Bounds on the charge dispersion of a superconducting island with Josephson energy −12 cos φ + 4 cos 4φ

A superconducting island has H = 4(n − g)² + V in units of its charging energy e²/2C, with V = −12 cos φ + 4 cos 4φ. The phase φ has period 2π, and n = −i d/dφ counts Cooper pairs, with no cut-off. The offset charge is g. Bound the charge dispersion, Δ, which is the ground energy at g = ½ minus that at g = 0.

Bounds, including derived ones, are rounded outwards (lower ones down, upper ones up). The relative width of Δ's interval comes from the printed numbers.

Gauging g away makes ψ periodic at g = 0 and antiperiodic at g = ½. Let E₀ be the lowest periodic level, and E₊ and E₋ the lowest even and odd antiperiodic ones, so that Δ = min(E₊, E₋) − E₀. In z = cos φ, V = 32z⁴ − 32z² − 12z + 4. Each of these states has the sign of a known function G, so μₜ = ∫zᵗ Gψ dφ are moments of a positive measure (Handy and Bessis). Write (H − E)Gh = GR, with primes for d/dz. Then ∫GRψ = 0 for h = zᵗ is their recursion, and their Hankel minors are nonnegative.
For E₀, with G = 1 and μ₀ = 1:
  R = (4z² − 4)h″ + 4zh′ + (32z⁴ − 32z² − 12z + 4 − E)h
  32μₜ₊₄ − 32μₜ₊₂ − 12μₜ₊₁ + [4(t² + 1) − E]μₜ − 4t(t − 1)μₜ₋₂ = 0
  μ₄ = (−4 + E + 12μ₁ + 32μ₂)/32
  μ₅ = (−8μ₁ + Eμ₁ + 12μ₂ + 32μ₃)/32
  μ₆ = (4 + E + 12μ₁ + 12μ₂ + Eμ₂ + 12μ₃)/32
  μ₂μ₄ − μ₃² = (−4μ₂ + Eμ₂ + 12μ₁μ₂ + 32μ₂² − 32μ₃²)/32 ≥ 0
For E₊, with G = cos(φ/2) and μ₀ = 1:
  R = (4z² − 4)h″ + (8z − 4)h′ + (32z⁴ − 32z² − 12z + 5 − E)h
  32μₜ₊₄ − 32μₜ₊₂ − 12μₜ₊₁ + [(4t² + 4t + 5) − E]μₜ − 4tμₜ₋₁ − 4t(t − 1)μₜ₋₂ = 0
  μ₄ = (−5 + E + 12μ₁ + 32μ₂)/32
  μ₅ = (4 − 13μ₁ + Eμ₁ + 12μ₂ + 32μ₃)/32
  μ₆ = (3 + E + 20μ₁ + 3μ₂ + Eμ₂ + 12μ₃)/32
  μ₂μ₄ − μ₃² = (−5μ₂ + Eμ₂ + 12μ₁μ₂ + 32μ₂² − 32μ₃²)/32 ≥ 0
For E₋, with G = sin(φ/2) and μ₀ = 1:
  R = (4z² − 4)h″ + (8z + 4)h′ + (32z⁴ − 32z² − 12z + 5 − E)h
  32μₜ₊₄ − 32μₜ₊₂ − 12μₜ₊₁ + [(4t² + 4t + 5) − E]μₜ + 4tμₜ₋₁ − 4t(t − 1)μₜ₋₂ = 0
  μ₄ = (−5 + E + 12μ₁ + 32μ₂)/32
  μ₅ = (−4 − 13μ₁ + Eμ₁ + 12μ₂ + 32μ₃)/32
  μ₆ = (3 + E + 4μ₁ + 3μ₂ + Eμ₂ + 12μ₃)/32
  μ₂μ₄ − μ₃² = (−5μ₂ + Eμ₂ + 12μ₁μ₂ + 32μ₂² − 32μ₃²)/32 ≥ 0

An h with R > 0 contradicts this, and so excludes E. For G = 1 and E = −7.25,
  h = z⁶ + 5z⁵ + 3z⁴ − 5z³ − 9.8z² − 12.2z − 6.46
  h′ = 6z⁵ + 25z⁴ + 12z³ − 15z² − 19.6z − 12.2
  h″ = 30z⁴ + 100z³ + 36z² − 30z − 19.6
  R = 32z¹⁰ + 160z⁹ + 64z⁸ − 332z⁷ − 314.35z⁶ + 289.85z⁵ + 272.63z⁴ − 128.25z³ − 57.93z² + 11.47z + 5.725
R is positive for −1 < z < 1, with minimum 0.13 at z ≈ 0.504. Here h < 0, so the local energy E + R/h is below E, and E₀ < −7.25.
For G = cos(φ/2) and E = −8.2,
  h = −z⁴ + 1.6z² + 0.5z + 1.3
  h′ = −4z³ + 3.2z + 0.5
  h″ = −12z² + 3.2
  R = −32z⁸ + 83.2z⁶ + 28z⁵ − 102.8z⁴ − 19.2z³ + 59.92z² − 17.8z + 2.36
R is positive for −1 < z < 1, with minimum 0.12 at z ≈ 0.825. As h > 0 too, the local energy E + R/h exceeds E, and E₊ > −8.2 (Barta).
The table has the best bounds found as more moments are used, each with an exactly checked h. Diagonalization guides the search for E.

moments up to | E₀ | E₊ | E₋ | Δ | seconds
z⁴ | [−13.0, 16.1] | [−12.0, 17.1] | [−12.1, 17.1] | ≤ 30.1 | 0.1
z⁶ | [−10.9, −3.8] | [−11.0, −3.8] | [−2.9, 5.6] | ≤ 7.1 | 0.1
z⁸ | [−8.4, −5.7] | [−8.0, −6.8] | [−1.1, 3.6] | ≤ 1.6 | 0.1
z¹⁰ | [−7.49, −7.29] | [−7.48, −7.28] | [0.35, 0.62] | ≤ 0.21 | 0.1
z¹² | [−7.408, −7.363] | [−7.389, −7.371] | [0.448, 0.515] | ≤ 0.037 | 0.2
z¹⁶ | [−7.38598, −7.38570] | [−7.38069, −7.380587] | [0.48583, 0.48619] | [0.005010, 0.005393] | 0.2
z²⁰ | [−7.38584208, −7.38584130] | [−7.38063162, −7.38063135] | [0.48599487, 0.48599580] | [0.00520968, 0.00521073] | 0.4

The last interval for Δ has a width of 2.0×10⁻⁴ times its midpoint. At g = ½ the ground state is even about φ = 0 in this gauge, and the first excitation energy lies in [7.86662622, 7.86662742].

The same method gives Δ as the capacitance is scaled, with V and the unit of energy kept.

factor | Δ
0.5 | [0.098868, 0.098965]
1 | [0.00520968, 0.00521073]
2 | [0.000092263, 0.000092285]
3 | [0.00000457232, 0.00000457271]